Weighted clusters for the spin-1 Heisenberg model on the line graph of the sodalite net, J = (1, 0.2)

Spins 1 sit on the infinite line graph of the sodalite net (a site on each of its bonds, with two sites joined if those bonds meet). Its 3D cell has twelve sites (A1 to A12), and A6(1,0,0) is A6 shifted by (1,0,0) cells. Each cell's 36 bonds form two symmetry classes:
class 1, J₁ = 1: A1–A3, A1–A5, A1–A6, A1–A10, A2–A3, A2–A7, A2–A10, A2–A11, A3–A6(1,0,0), A3–A7(0,−1,0), A4–A7, A4–A8, A4–A9, A4–A11, A5–A9(0,−1,0), A5–A10(0,0,1), A5–A12, A6–A8(−1,−1,−1), A6–A12, A7–A8(0,0,−1), A8–A12, A9–A11(−1,0,0), A9–A12, A10–A11(−1,−1,−1) (making a connected net)
class 2, J₂ = 0.2: A1–A2, A1–A12, A2–A4, A3–A8(0,−1,−1), A3–A10, A4–A12, A5–A6, A5–A11(−1,−1,0), A6–A7(−1,−1,0), A7–A11, A8–A9, A9–A10(0,1,1) (making squares)
H = Σ J Sᵢ·Sⱼ counts each bond once, with ħ = 1. Bound the ground-state energy per site, e.

Bounds are rounded outwards (lower ones down, upper ones up), and a tiny safety margin can shift even round values. Gaps and percentages come from the printed numbers.

Let c₁, c₂ be the means of ⟨S·S⟩ over each class. Then e = 2c₁ + 0.2 c₂. Adding angular momenta shows 4c₁ ≥ −5 on a four-arm star (A1, A3, A5, A6, A10) and 4c₁ + 2c₂ ≥ −4 on a tetrahedron (A1, A2, A3, A10). Multiplying by 0.4 and 0.1 and summing gives e ≥ −2.4000.

Any state bounds e from above. These repeat a unit along the given cell vectors, perhaps with commuting or disjoint gates on top, so that interval arithmetic can evaluate them on the infinite lattice.
optimized unit | repeated by | e ≤
24 unentangled spins | (1,1,0) (1,0,1) (0,1,1) | −1.8 + 10⁻⁶
24 spins with 72 commuting gates exp(−iθSᶻSᶻ), one a bond, in local axes | (1,1,0) (1,0,1) (0,1,1) | −2.0790
three 8-site clusters | (1,1,0) (1,0,1) (0,1,1) | −1.9795
three 8-site clusters joined by six 3-site gates | (1,1,0) (1,0,1) (0,1,1) | −2.0652

For Anderson's cluster bound, spread one cell's total couplings, 24 for c₁ and 2.4 for c₂, over the matching terms in a cluster, to make an operator W. Averaged over its symmetry copies, ⟨W⟩ = 12e in the ground state, so e ≥ λ/12 for its lowest eigenvalue λ. The weights can be tuned, and other terms added with weights that cancel over equivalent places, since neither changes that average. These are six of 38 clusters tried with tuned weights, each the best trade-off of bound and simplicity in its size range, except V, picked as a weaker contrast:
I, A1 with three of its six neighbours: A1, A2, A3, A12
II, A1 with four of its six neighbours: A1, A3, A5, A6, A10
III, A1 with its six neighbours: A1, A2, A12, A3, A5, A6, A10
IV, a class-2 bond with six of its eight neighbours: A1, A2, A3, A10, A5, A6, A7, A11
V, a class-2 bond with six of its eight neighbours: A1, A2, A4, A12, A5, A6, A7, A11
VI, a class-2 bond with six of its eight neighbours and two further sites: A1, A2, A3, A10, A8(0,−1,−1), A9(0,−1,−1), A5, A6, A7, A11

The table has certified lower bounds on e, with the number of free weights in brackets. The gap is from a row's best bound to the best trial state's energy, relative to that energy's magnitude, 2.0790.
cluster | sites | bonds by class | equal weights | tuned weights | added pair terms | added four-site terms | gap | seconds
I | 4 | 2+2 | −3.0522 | −2.7330 (2) | −2.7305 (4) | none free | 31% | <0.1
II | 5 | 4+2 | −2.3001 | none free | none free | none free | 11% | <0.1
III | 7 | 8+4 | −2.4832 | −2.3001 (2) | −2.3001 (4) | none free | 11% | 0.3
IV | 8 | 8+4 | −2.2843 | −2.2379 (3) | −2.2374 (6) | −2.2374 (9) | 7.6% | 0.8
V | 8 | 8+6 | −2.8738 | −2.5028 (2) | −2.4960 (4) | −2.4929 (5) | 20% | 0.9
VI | 10 | 8+7 | −2.4297 | −2.2356 (5) | −2.2265 (12) | not run | 7.1% | 8
On VI, tuned weights close 55% of the gap from −2.4297 and added pair terms 2.6%. The 7 sites of III beat the 8 of V by 0.1928.

Number the sites of IV from 1 to 8. Each row's terms share its weight evenly.
for | terms | equal weight | mean in a ground state of that W | tuned weight
c₁ | 1–3, 1–4, 2–3, 2–4 | 12 | −1.193 | 11.71
c₁ | 1–5, 1–6, 2–7, 2–8 | 12 | −1.281 | 12.29
c₂ | 1–2 | 0.6 | 0.792 | −3.71
c₂ | 3–4 | 0.6 | 1.000 | 3.06
c₂ | 5–6, 7–8 | 1.2 | 1.000 | 3.05
Equal weights let c₁ be −1.281 on 1–5 but −1.193 on the equivalent 1–3. Tuning gives these two terms the weights 3.1 and 2.9, and both means become −1.210 in a mixture of the tuned W's lowest states. For total Sᶻ = 1, 2, 3, 4, 5, W's lowest levels are −26.8645, −26.8645, −26.8645, −26.8542, −16.6813, and no other sector goes below the least of them. With these rounded weights, interval Cholesky factorization proves W ≥ −26.8645, so e ≥ −2.2388. The table's −2.2379 comes from a separate certificate, with the weights tuned to seven decimals.

The best lower bound is the table's entry for VI with added pair terms, whose certificate isn't printed. So −2.2265 ≤ e ≤ −2.0790, which is 0.2790 to 0.4265 below the unentangled state's −1.8. Diagonalizing 12 sites with periods (1,0,0) (0,1,0) (0,0,1) gives an uncertified −1.4080, which the upper bound rules out for the infinite lattice.
uncertified mean | optimum of cluster VI | best trial state | difference × coefficient in e
c₁ | −1.2023 | −1.1321 | 0.1404
c₂ | 0.8912 | 0.9261 | 0.0070
The last column adds up to 0.1474, which differs from cluster VI's gap of 0.1475 owing to rounding.

Retuning cluster IV, without added terms, at other values of J₂ gives these bounds, beside its uncertified means:
J₂ | e ≥ | c₁ | c₂
−0.4 | −2.8040 | −1.21 | 0.96
−0.2 | −2.6125 | −1.21 | 0.95
0 | −2.4234 | −1.21 | 0.94
0.4 | −2.0581 | −1.20 | 0.88
0.6 | −1.8886 | −1.19 | 0.81
1 | −2.0001 | 0.00 | −2.00
Used as a trial state at another J₂, the original ground state has energy e + (c₂)(J₂ − 0.2), which can't be below that row's bound. Since e ≤ −2.0790, J₂ = 0.6 gives c₂ ≥ (−1.8886 + 2.0790)/0.4 ≥ 0.476.